Contact forces on a line: energy bounds for AABBC with masses 2 : 2 : 1

Particles on a continuous line, at zero total momentum, have H = Σpᵢ²/2mᵢ − Σgᵢⱼ δ(xᵢ − xⱼ), with ħ = 1, masses m_A = 2, m_B = 2 and m_C = 1, and couplings g_AA = 1, g_AB = 3, g_AC = 0, g_BB = 0 and g_BC = 2. Like particles are bosons. Bound the bottom E of the spectrum of AABBC, and test its stability.

Bounds given as decimals are rounded outwards (lower ones down, upper ones up), and decimal values of ε down. Percentages come from the printed numbers.

Pairs. If the kinetic energy is shared out as Σaᵢⱼpᵢⱼ², with pᵢⱼ conjugate to xᵢ − xⱼ, each attractive pair contributes at least −g²/4a. With μ the reduced mass, the naive a = 1/(8μ) drops the pairs' overall motion, and Hall and Post's a = (mᵢ + mⱼ)/(2μΣm) does not. Their optimized version also mixes spectators' momenta into each pᵢⱼ (particles are numbered alphabetically). Percentages are gaps to the best upper bound, relative to its size.
The attractive pairs AA, AB and BC get a = (1/8, 1/8, 3/16) and E ≥ −2 + 4 × (−18) + 2 × (−16/3) = −254/3 (182%), or a = (2/9, 2/9, 1/4) and E ≥ −9/8 + 4 × (−81/8) + 2 × (−4) = −397/8 (66%). With p₁₂ = (p₁ − p₂)/2, p₁₃ = (p₁ − p₃)/2 − (9/232)p₂ + (11/116)p₄ − (11/232)p₅ and p₃₅ = (p₃ − p₅)/2 + (223/656)(p₁ + p₂) + (95/328)p₄, the shares can be a = (0.11667, 0.33007, 0.36997), rounded down, and E ≥ −34.82 (16%).

Orderings. Cut space into the orderings of the particles, and split each contact's g into shares y and y′ for the two orderings that meet there. In one ordering, give the particles numbers u that step up by y from left to right. Completing the squares |∂ᵢΨ + 2mᵢuᵢΨ|², with Σmu shifted to 0, absorbs those shares and leaves the energy ε = −2[Σmu² − (Σmu)²/Σm], so E ≥ min ε. One choice is y = g/2. Another is Barta's, 2mᵢuᵢ = −∂ᵢ ln ψ for ψ = exp(−Σκᵢⱼ|xᵢ − xⱼ|) with κ = μg, and then ε is ψ's local energy. Mirror images are counted together.
Here κ = 1 (AA), 3 (AB), 0 (AC), 0 (BB) and 4/3 (BC).
ordering | ε for y = g/2 | 2mu from ψ | its ε
AABBC | −19 | −7, −5, 14/3, 14/3, 8/3 | −593/18
AABCB | −379/9 | −7, −5, 14/3, 0, 22/3 | −673/18
AACBB | −7 | −7, −5, −8/3, 22/3, 22/3 | −881/18
ABABC | −574/9 | −7, −4/3, 1, 14/3, 8/3 | −395/18
ABACB | −343/9 | −7, −4/3, 1, 0, 22/3 | −475/18
ABBAC | −22 | −7, −4/3, −4/3, 7, 8/3 | −521/18
ABBCA | −15 | −7, −4/3, −4/3, 8/3, 7 | −521/18
ABCAB | −310/9 | −7, −4/3, 0, 1, 22/3 | −475/18
ABCBA | −58 | −7, −4/3, 0, 4/3, 7 | −457/18
ACABB | −10 | −7, −8/3, −5, 22/3, 22/3 | −881/18
ACBAB | −43 | −7, −8/3, 4/3, 1, 22/3 | −539/18
BAABC | −346/9 | −22/3, −1, 1, 14/3, 8/3 | −413/18
BAACB | −19 | −22/3, −1, 1, 0, 22/3 | −493/18
BABAC | −54 | −22/3, −1, −4/3, 7, 8/3 | −539/18
BACAB | −18 | −22/3, −1, 0, 1, 22/3 | −493/18
BBAAC | −15 | −22/3, −22/3, 5, 7, 8/3 | −881/18
Halving is limited by ABABC, where u = (0, 3/2, 3, 9/2, 11/2) and E ≥ −2[373/4 − (47/2)²/9] = −574/9 (113%). Barta's choice is limited by AACBB, and gives E ≥ −881/18 (63%).

Best shares. Maximizing min ε, with y + y′ ≥ g at each contact, is a convex problem, whose solution is rounded here. The last column compares its multipliers with the orderings' probabilities in the best one-term trial state, each rounded so that they add up to 1.
ordering | y | ε | probability
AABBC | 0.5, 2.2, 0, 0.59 | −30.37 | 0.097 / 0.096
AABCB | 0.5, 1.93, −0.49, 1.41 | −30.32 | 0.045 / 0.038
AACBB | 0.5, −0.13, 2.49, 0 | −30.25 | 0.030 / 0.023
ABABC | 1.44, 0.8, 1.1, 0.33 | −30.23 | 0.111 / 0.128
ABACB | 1.26, 1.07, −0.26, 1.67 | −30.39 | 0.050 / 0.050
ABBAC | 1.71, 0, 1.9, −0.32 | −30.28 | 0.104 / 0.108
ABBCA | 1.69, 0, 1.59, 0.32 | −30.16 | 0.042 / 0.044
ABCAB | 1.32, 0.68, 0.26, 1.51 | −30.28 | 0.043 / 0.045
ABCBA | 1.49, 0.41, 0.41, 1.49 | −30.23 | 0.022 / 0.023
ACABB | 0.3, 0.13, 2.39, 0 | −30.15 | 0.036 / 0.029
ACBAB | 0.32, 1.32, 0.61, 1.31 | −30.44 | 0.043 / 0.042
BAABC | 1.56, 0.5, 1.4, 0.13 | −30.36 | 0.111 / 0.125
BAACB | 1.74, 0.5, −0.25, 1.87 | −30.32 | 0.047 / 0.049
BABAC | 1.29, 0.65, 1.6, −0.32 | −30.16 | 0.107 / 0.105
BACAB | 1.68, 0.25, 0.25, 1.68 | −30.30 | 0.021 / 0.022
BBAAC | 0, 2.35, 0.5, −0.3 | −30.32 | 0.091 / 0.073
So E ≥ −30.44, and with six decimals in y, E ≥ −30.29 (1.0%, 0.1 s).

Upper bounds. The state exp(−Σ c × gap between neighbours) is continuous if each rate c depends only on the two groups that the gap separates, and an ordering then has weight Π1/c, as does its mirror image.
Barta's ψ has c = 7 (A|ABBC), 22/3 (B|AABC), 8/3 (C|AABB), 12 (AA|BBC), 25/3 (AB|ABC), 29/3 (AC|ABB), 44/3 (BB|AAC) and 22/3 (BC|AAB), and the weighted mean of its ε gives E ≤ −29.50. Rates (7.2, 7.4, 2.9, 12, 9, 9.5, 13, 8) give −29.82, and a sum of six such terms gives −29.98 (10 s).

Result. The same method bounds the fragments, whose energies are the break-up thresholds. For the whole cluster, −30.29 ≤ E ≤ −29.98. The thresholds obey E(AABB) ≥ −25.31, E(ABBC) ≥ −14.01, E(AABC) ≥ −13.27 and E(AAB) + E(BC) ≥ −12.98, and the rest are no lower than the last, so AABBC is stable by at least 4.6.